Weighted clusters for the mixed-spin (1/2, 1) Heisenberg model on the Lieb lattice

Spins 1/2 (A sites) and 1 (B sites) sit on the infinite Lieb lattice (a square lattice with an extra site on every bond). Its 2D cell has three sites (A, B1, B2), and B1(0,1) is B1 shifted by (0,1) cells. Each cell's four bonds are equivalent, with J = 1: A–B1, A–B1(0,1), A–B2, A–B2(1,0).
H = Σ J Sᵢ·Sⱼ counts each bond once, with ħ = 1. Bound the ground-state energy per site, e.

Bounds are rounded outwards (lower ones down, upper ones up), and a tiny safety margin can shift even round values. Unless stated otherwise, gaps and percentages come from the printed numbers.

Let c be the mean of ⟨S·S⟩ over the bonds. Then e = (4/3)c. Adding angular momenta shows 4c ≥ −5/2 on a four-arm star (A, B1, B2, B1(0,1), B2(1,0)). Multiplying by 1/3 gives e ≥ −0.8334.

Any state bounds e from above. These repeat a unit along the given cell vectors, perhaps with commuting or disjoint gates on top, so that interval arithmetic can evaluate them on the infinite lattice.
optimized unit | repeated by | e ≤
three unentangled spins | (1,0) (0,1) | −0.6666
three spins with 4 commuting gates exp(−iθSᶻSᶻ), one a bond, in local axes | (1,0) (0,1) | −0.8131
one 11-site and one 7-site cluster | (2,0) (1,−3) | −0.7776
one 11-site and one 7-site cluster joined by four 3-site and one 2-site gate | (2,−2) (1,2) | −0.8196

For Anderson's cluster bound, spread one cell's total coupling, 4 for c, over the matching terms in a cluster, to make an operator W. Averaged over its symmetry copies, ⟨W⟩ = 3e in the ground state, so e ≥ λ/3 for its lowest eigenvalue λ. The weights can be tuned, and other terms added with weights that cancel over equivalent places, since neither changes that average. These are six of 36 clusters tried with tuned weights, each the best trade-off of bound and simplicity in its size range, except V, picked as a weaker contrast:
I, A with two of its four neighbours: A, B2, B2(1,0)
II, A with its four neighbours: A, B1, B2, B1(0,1), B2(1,0)
III, A with its four neighbours and one further site: A, B1, B1(0,1), B2, B2(1,0), A(0,−1)
IV, B1 with its two neighbours and six further sites: B1, A, A(0,−1), B1(0,1), B1(0,−1), B2, B2(1,0), B2(0,−1), B2(1,−1)
V, A with its four neighbours and four further sites: A, B1, B2, B1(0,1), B2(1,0), A(1,0), A(−1,0), A(0,1), A(0,−1)
VI, B1 with its two neighbours and eight further sites: B1, A, A(0,−1), B1(0,1), B1(0,−1), A(0,1), A(0,−2), B2, B2(1,0), B2(0,−1), B2(1,−1)

The table has certified lower bounds on e, with the number of free weights in brackets. The gap is from a row's best bound to the best trial state's energy, relative to that energy's magnitude, 0.8196.
cluster | sites | bonds | equal weights | tuned weights | added pair terms | added four-site terms | gap | seconds
I | 3 | 2 | −1.0001 | none free | none free | not run | 22% | <0.1
II | 5 | 4 | −0.8334 | none free | none free | none free | 1.7% | <0.1
III | 6 | 5 | −0.9064 | −0.8334 (3) | −0.8334 (7) | −0.8334 (12) | 1.7% | 0.3
IV | 9 | 8 | −0.8303 | −0.8298 (2) | −0.8242 (6) | −0.8242 (11) | 0.56% | 1
V | 9 | 8 | −1.0217 | −0.8334 (1) | none free | none free | 1.7% | 0.3
VI | 11 | 10 | −0.9035 | −0.8296 (3) | −0.8233 (10) | not run | 0.45% | 6
On VI, tuned weights close 88% of the gap from −0.9035 and added pair terms 7.5%.

Number the sites of IV from 1 to 9. Each row's terms share its weight evenly.
for | terms | equal weight | mean in a ground state of that W | tuned weight
c | 1–2, 1–3 | 1 | −0.601 | 1.09
c | 2–4, 3–5 | 1 | −0.630 | 0.97
c | 2–6, 2–7, 3–8, 3–9 | 2 | −0.630 | 1.94
Equal weights let c be −0.630 on 2–6 but −0.601 on the equivalent 1–2. Tuning gives these two terms the weights 0.49 and 0.55, and both means become −0.622 in a mixture of the tuned W's lowest states. For total Sᶻ = 4, 5, 6, 7, 8, W's lowest levels are −2.4892, −2.4892, −2.4892, −0.3346, 2.0000, and no other sector goes below the least of them. With these rounded weights, interval Cholesky factorization proves W ≥ −2.4893, so e ≥ −0.8298.

That optimum still tells apart operators that the lattice makes equivalent. Added terms equalize the sets (a) and (b) in turn, each the best of up to four tried, using two of the four further free weights.
set | added terms | mean just before its turn | weight
(a) | S·S on 1–6, 1–7, 1–8, 1–9 | 0.974 | −0.468
(a) | S·S on 4–6, 4–7, 5–8, 5–9 | 1.000 | 0.468
(b) | S·S on 1–4, 1–5 | 0.960 | −0.234
(b) | S·S on 6–7, 8–9 | 1.000 | 0.234
The three earlier weights are now 1.173, 0.942, 1.885. With this rounding, W ≥ −2.4725, so e ≥ −0.8242, a gain of 0.0056. With unrounded weights, the two steps bring 51% and 49% of the gain.

The best lower bound is the table's entry for VI with added pair terms, whose certificate isn't printed. So −0.8233 ≤ e ≤ −0.8196, which is 0.1530 to 0.1567 below the unentangled state's −0.6666. Quantum Monte Carlo on 972 sites at temperature 1/20 gives an uncertified −0.8198 ± 0.0002.